An electron and two charges in a hard spheroid

Let r₁ and r₂ be the distances from z = −0.5 and z = 0.5 on the axis. An electron is kept to r₁ + r₂ < 5, with ψ = 0 on the boundary and H = −½∇² + 1/r₁ − 1/r₂, in effective atomic units. Enclose E, the lowest level with L_z = 1, in the 3D continuum.

Bounds are rounded outwards (lower ones down, upper ones up), as are the least and greatest ratios before they are added. Gaps come from the printed numbers.

Removing the wall and the repulsion gives E ≥ −1/8.

With ξ, η = (r₁ ± r₂) and ψ = (x + iy) f(ξ)g(η), 2r₁r₂(H − ε)ψ/ψ = α(ξ) + β(η), where
  αf = (1 − ξ²)f″ − 4ξf′ − ½εξ²f,
  βg = (η² − 1)g″ + 4ηg′ + (½εη² − 2η)g.
For positive f and g that vanish at the wall, min α + min β ≥ 0 proves E ≥ ε, and max α + max β ≤ 0 proves E ≤ ε, since (H − ε)ψ/ψ then has one sign (Barta). Put ξ = 1 + 4t in f and η = 1 − 2t in g, with derivatives in t from now on. When a quotient's numerator and denominator are expanded in t^j(1 − t)^(n − j), it is a weighted mean of the ratios of their coefficients.

At ε = 1.58:
  αf = −(½t + t²)f″ − (1 + 4t)f′ − (0.79 + 6.32t + 12.64t²)f, and a finite α needs f″(1) = −(10/3)f′(1),
  f = (1 − t)(6 − 2t² − 4t³ + 4t⁴ − t⁵) = 6 − 6t − 2t² − 2t³ + 8t⁴ − 5t⁵ + t⁶,
  α = (1.26 − 1.92t − 6.26t² + 39.8t³ − 77.6t⁴ + 80.07t⁵ − 44.24t⁶ + 12.64t⁷)/(6 − 2t² − 4t³ + 4t⁴ − t⁵),
  with ratios 1.26/6 ≈ 0.210, 6.9/42 ≈ 0.164, 8.68/124 ≈ 0.070, 23.8/196 ≈ 0.121, 24.7/178 ≈ 0.139, 21.13/93 ≈ 0.227, 8.3/26 ≈ 0.319, 3.75/3 ≈ 1.250.
  βg = −(t − t²)g″ − (2 − 4t)g′ − (1.21 − 0.84t − 3.16t²)g,
  g = 31 − 18t − 4t² + 3t³,
  β = (−1.51 − 0.18t + 11.68t² − 9.87t³ − 10.12t⁴ + 9.48t⁵)/(31 − 18t − 4t² + 3t³),
  with ratios −1.51/31 ≈ −0.049, −7.73/137 ≈ −0.056, −4.14/234 ≈ −0.018, 8.99/193 ≈ 0.047, −3.09/77 ≈ −0.040, −0.52/12 ≈ −0.043.
Since 0.07 − 0.06 > 0, E ≥ 1.58.

At ε = 1.8:
  αf = −(½t + t²)f″ − (1 + 4t)f′ − (0.9 + 7.2t + 14.4t²)f,
  f = (1 − t)(5 + 3t − 6t² + t⁴) = 5 − 2t − 9t² + 6t³ + t⁴ − t⁵,
  α = (−2.5 − 1.7t + 2.8t² − 27t³ + 45.5t⁴ − 7.2t⁵ − 14.4t⁶)/(5 + 3t − 6t² + t⁴),
  with ratios −2.5/5 ≈ −0.500, −16.7/33 ≈ −0.506, −43.2/84 ≈ −0.514, −82.8/106 ≈ −0.781, −73.2/70 ≈ −1.046, −9.5/23 ≈ −0.413, −4.5/3 ≈ −1.500.
  βg = −(t − t²)g″ − (2 − 4t)g′ − (1.1 − 0.4t − 3.6t²)g,
  g = 11 − 8t + t²,
  β = (3.9 − 24.8t + 45.3t² − 28.4t³ + 3.6t⁴)/(11 − 8t + t²),
  with ratios 3.9/11 ≈ 0.355, −9.2/36 ≈ −0.256, −5.7/43 ≈ −0.133, 3.4/22 ≈ 0.155, −0.4/4 ≈ −0.100.
Since −0.41 + 0.36 < 0, E ≤ 1.8.

Polynomials fitted to flatten α and β do better, and are checked exactly. Numerical solutions guide the fits and each ε. The ranges are taken at ε ≈ E, and gaps are relative to the rise 1.74 above the free level for charge 1. Degrees 2 and 3 gave no enclosure.
degree | range of α | range of β | lower | upper | relative gap | seconds
4 | 0.22 | 0.0017 | 1.575 | 1.642 | 0.039 | 0.2
6 | 0.0016 | 6.0e-6 | 1.61920 | 1.61965 | 2.6e-4 | 0.1
8 | 5.7e-4 | 1.1e-8 | 1.61935 | 1.61952 | 9.8e-5 | 0.1
11 | 1.7e-5 | 2.2e-12 | 1.6194344 | 1.6194391 | 2.7e-6 | 0.2
15 | 1.5e-7 | 3.0e-16 | 1.619436766 | 1.619436809 | 2.5e-8 | 0.1
α and β approach the separation constants 0.02132 and −0.02132 (uncertified).

Varying the wall's ξ:
wall's ξ | lower | upper
3.8 | 2.88761 | 2.88762
5 | 1.61943 | 1.61944
6.6 | 0.91346 | 0.91347
8.2 | 0.58685 | 0.58686